Temple and Schur bounds for Mn₂Cu₂ as a three-armed star

Sites 1, 3 are Mn²⁺ (s = 5/2); sites 2, 4 are Cu²⁺ (s = 1/2). H = Σ J Sᵢ·Sⱼ over 3 bonds (model values, cm⁻¹):
J = 24 on 1–2
J = 20 on 1–4
J = 3 on 1–3
Bound E(S), the lowest energy of total spin S, and find the ground state's spin.

Bounds are rounded outwards (lower ones down, upper ones up), and the terms of Schur's sum are rounded up. Errors and differences come from the printed numbers.

With S(…) summing spins, H is H₀ = 24 S₁·S₂ + 20 S(1,2)·S₄ + 3 S(1,2,4)·S₃ plus V = −3 S₂·S₃ − 20 S₂·S₄ − 3 S₃·S₄. If S(1,2) and S(1,2,4) have spins a and b, H₀ has Kambe's levels ε = 2 a(a+1) + 8.5 b(b+1) + 1.5 S(S+1) − 134.625. Piece by piece,
  −3 S₂·S₃ ≥ −3×(1/2)×(5/2) = −3.75
  −20 S₂·S₄ ≥ −20×(1/2)×(1/2) = −5
  −3 S₃·S₄ ≥ −3×(5/2)×(1/2) = −3.75
So V ≥ −3.75 − 5 − 3.75 = −12.5.

By Weyl, a sector's nth level is at least its nth ε − 12.5; ρ is this bound for n = 2. Its first Kambe state has ⟨H⟩ = η ≥ E, where each bond of V adds J × projection factors × the dot product of the groups it joins. V's squared elements w to other states follow from 6j symbols, and only nonzero ones are listed. Temple gives E ≥ η − Σw/(ρ − η) if η < ρ. The Schur complement gives E ≥ L if L < ρ and Σ w/(ε − 12.5 − L) ≤ η − L.

S = 1, 4 multiplets: (a, b) = (2, 3/2) at ε = −87.75, (2, 5/2) at −45.25, (3, 5/2) at −33.25, (3, 7/2) at 26.25.
  η = −87.75 − 3×(−1/5)×(−21/4) − 20×(−1/6)×(−3/2) − 3×(−1/5)×(−21/4) = −99.05, and ρ = −57.75.
  To (2, 5/2) at −45.25: w = (−3 − 6×3)²×7/450 = 6.86
  To (3, 5/2) at −33.25: w = 3²×49/90 = 4.9
  Temple: E ≥ −99.05 − 11.76/41.3 ≥ −99.335.
  Schur: L = −99.307 works, as 6.86/41.557 + 4.9/53.557 ≤ 0.1651 + 0.0915 = 0.2566 ≤ 0.257.

S = 2, 4 multiplets: (a, b) = (2, 3/2) at ε = −81.75, (2, 5/2) at −39.25, (3, 5/2) at −27.25, (3, 7/2) at 32.25.
  η = −81.75 − 3×(−1/5)×(−13/4) − 20×(−1/6)×(−3/2) − 3×(−1/5)×(−13/4) = −90.65, and ρ = −51.75.
  To (2, 5/2) at −39.25: w = (−3 − 6×3)²×1/25 = 17.64
  To (3, 5/2) at −27.25: w = 3²×7/5 = 12.6
  Temple: E ≥ −90.65 − 30.24/38.9 ≥ −91.428.
  Schur: L = −91.34 works, as 17.64/39.59 + 12.6/51.59 ≤ 0.4456 + 0.2443 = 0.6899 ≤ 0.69.

Diagonalization certifies −99.259406 ≤ E(1) ≤ −99.259405. Errors from that upper end, relative to η − E ≈ −99.05 + 99.259405 = 0.209405, with Schur and Ritz keeping the lowest Kambe states exactly:
  Weyl: ≥ −100.25 (473%)
  Temple: ≥ −99.335 (36%)
  1 state: ≥ −99.307 (23%), ≤ −99.05 (100%)
  2 states: ≥ −99.296 (17%), ≤ −99.166 (45%)
  3 states: ≥ −99.259432 (0.013%), ≤ −99.25923 (0.084%)
Second-order perturbation theory, −99.05 − 6.86/42.5 − 4.9/54.5 ≈ −99.301, is too low by 20% of η − E.

For other spins Weyl gives E(3) ≥ −85.25 from (2, 3/2), E(4) ≥ −73.25 from (2, 3/2), E(0) ≥ −60.75 from (2, 5/2), and no less for the rest. So S = 1 is lowest, by between −91.34 + 99.259405 = 7.919405 and −90.65 + 99.259406 = 8.609406 cm⁻¹.